Necessary and sufficient conditions for the well r³/(1 + r)⁷ to bind

In the continuum in three dimensions, H = −∇² − g v(r) (ħ = 1, mass ½), with v(r) = r³/(1 + r)⁷. For angular momenta ℓ = 0, 1, 3, 5, 6, 7 and 12, bound the coupling at which the first bound state appears.

Bounds and their coefficients are rounded outwards (lower bounds down, sufficient couplings up). The table of lower bounds and the errors come from the printed numbers.

With t = ln r and λ = ℓ + ½, a sector binds exactly when some w(t), which stands for √r times the radial function, has ∫(w′² + λ²w²) dt < g∫q w² dt, where q = r²v. Hölder's inequality and the sharp Sobolev inequality on the line then require g^p I(p) ≥ C(2λ)^(2p−1), with I(p) = ∫q^p dt and C = p^p Γ(p)²/((p − 1)^(p−1) Γ(2p)) (Glaser–Martin–Grosse–Thirring). p = 1 is Bargmann's condition. Below, y = 1 + r.

I(1) = ∫₁^∞ [1/y³ − 4/y⁴ + 6/y⁵ − 4/y⁶ + 1/y⁷] dy = 1/2 − 4/3 + 3/2 − 4/5 + 1/6 = 1/30 ≈ 0.0333333, so g ≥ 60λ
I(5/4) = ∫ r^(21/4)/(1 + r)^(35/4) dr ≈ 0.0103697, so g ≥ 99.712λ^(6/5)
I(3/2) = ∫ r^(13/2)/(1 + r)^(21/2) dr = 16/4845 ≈ 0.00330237, so g ≥ 115.15λ^(4/3)
I(2) = ∫₁^∞ [1/y⁵ − 9/y⁶ + 36/y⁷ − 84/y⁸ + 126/y⁹ − 126/y¹⁰ + 84/y¹¹ − 36/y¹² + 9/y¹³ − 1/y¹⁴] dy = 1/4 − 9/5 + 6 − 12 + 63/4 − 14 + 42/5 − 36/11 + 3/4 − 1/13 = 1/2860 ≈ 0.000349650, so g ≥ 123.50λ^(3/2)
I(3) = ∫₁^∞ [1/y⁷ − 14/y⁸ + 91/y⁹ − 364/y¹⁰ + 1001/y¹¹ − 2002/y¹² + 3003/y¹³ − 3432/y¹⁴ + 3003/y¹⁵ − 2002/y¹⁶ + 1001/y¹⁷ − 364/y¹⁸ + 91/y¹⁹ − 14/y²⁰ + 1/y²¹] dy = 1/232560 ≈ 4.29997×10⁻⁶, so g ≥ 118.74λ^(5/3)
I(4) = 1/17760600 ≈ 5.63044×10⁻⁸, so g ≥ 111.39λ^(7/4)
I(6) = 1/94783859040 ≈ 1.05503×10⁻¹¹, so g ≥ 100.74λ^(11/6)
p → ∞ is Hardy's bound. q peaks at r ≈ 2.50, where dq/dr = −r⁴(2r − 5)/(1 + r)⁸ vanishes, and q ≤ 0.015179 gives g ≥ 65.880λ².

The resulting lower bounds on g are:
ℓ | p = 1 | 5/4 | 3/2 | 2 | 3 | 4 | 6 | ∞
0 | 30.0 | 43.4 | 45.69 | 43.6 | 37.4 | 33.1 | 28.2 | 16.4
1 | 90.0 | 162 | 197 | 226.8 | 233.3 | 226.4 | 211 | 148
3 | 210 | 448 | 611 | 808 | 958 | 997.6 | 1001.5 | 807
5 | 330 | 771 | 1117 | 1592 | 2034 | 2200 | 2293.6 | 1992
6 | 390 | 942 | 1396 | 2046 | 2688 | 2947 | 3115 | 2783
7 | 450 | 1118 | 1690 | 2536 | 3412 | 3786 | 4050 | 3705
12 | 750 | 2065 | 3340 | 5457 | 7994 | 9256 | 10332 | 10293

Martin's s-wave condition is g² ∫v dr ∫r²v dr ≥ 1. Here ∫v dr = 1/3 − 3/4 + 3/5 − 1/6 = 1/60 ≈ 0.0166667 and ∫r²v dr = 1 − 5/2 + 10/3 − 5/2 + 1 − 1/6 = 1/6 ≈ 0.166667, so g ≥ 18.9.

Any trial w gives a sufficient coupling, the left side's integral over the right's. Calogero's has a kink at r = R, and the Sobolev optimizers are smooth.
ℓ = 0: √min(r/R, R/r) with R = 2.7 gives 1/0.018445, or 54.3. √sech(ln(r/2.7)) gives (3π/8)/0.0257015, or 45.838.
ℓ = 1: min(r/R, R/r)^(3/2) with R = 2.6 gives 3/0.0089853, or 334. sech²(3 ln(r/2.7)/4) gives (24/5)/0.0204138, or 235.14.
ℓ = 3: min(r/R, R/r)^(7/2) with R = 2.5 gives 7/0.0042204, or 1659. sech⁵(7 ln(r/2.6)/10) gives (512/33)/0.0153800, or 1008.8.
ℓ = 5: min(r/R, R/r)^(11/2) with R = 2.5 gives 11/0.0027283, or 4032. sech⁸(11 ln(r/2.6)/16) gives (32768/1105)/0.0128394, or 2309.7.
ℓ = 6: min(r/R, R/r)^(13/2) with R = 2.5 gives 13/0.0023159, or 5614. sech⁸(13 ln(r/2.5)/16) gives (32768/935)/0.0111240, or 3150.5.
ℓ = 7: min(r/R, R/r)^(15/2) with R = 2.5 gives 15/0.0020112, or 7459. sech⁸(15 ln(r/2.5)/16) gives (98304/2431)/0.00979304, or 4129.3.
ℓ = 12: min(r/R, R/r)^(25/2) with R = 2.5 gives 25/0.0012115, or 20636. sech⁸(25 ln(r/2.5)/16) gives (163840/2431)/0.00606653, or 11110.

A validated node count gives the true thresholds, and relative errors are measured from the middle of its interval. The table has them for the better upper bound and for the best finite p above. Its last columns share out the latter's loss, unless that is negligible, between the two inequalities, in the true state (uncertified).
ℓ | between | upper bound's error | p | its error | Hölder's share | Sobolev's
0 | 45.8015 and 45.8016 | 0.080% | 3/2 | 0.24% | 76% | 24%
1 | 234.424 and 234.425 | 0.31% | 3 | 0.48% | 63% | 37%
3 | 1005.30 and 1005.31 | 0.35% | 6 | 0.38% | 55% | 45%
5 | 2302.80 and 2302.81 | 0.30% | 6 | 0.40% | 54% | 46%
6 | 3149.15 and 3149.16 | 0.043% | 6 | 1.1% | 53% | 47%
7 | 4127.25 and 4127.26 | 0.050% | 6 | 1.9% | 53% | 47%
12 | 10994.1 and 10994.2 | 1.1% | 6 | 6.0% | 52% | 48%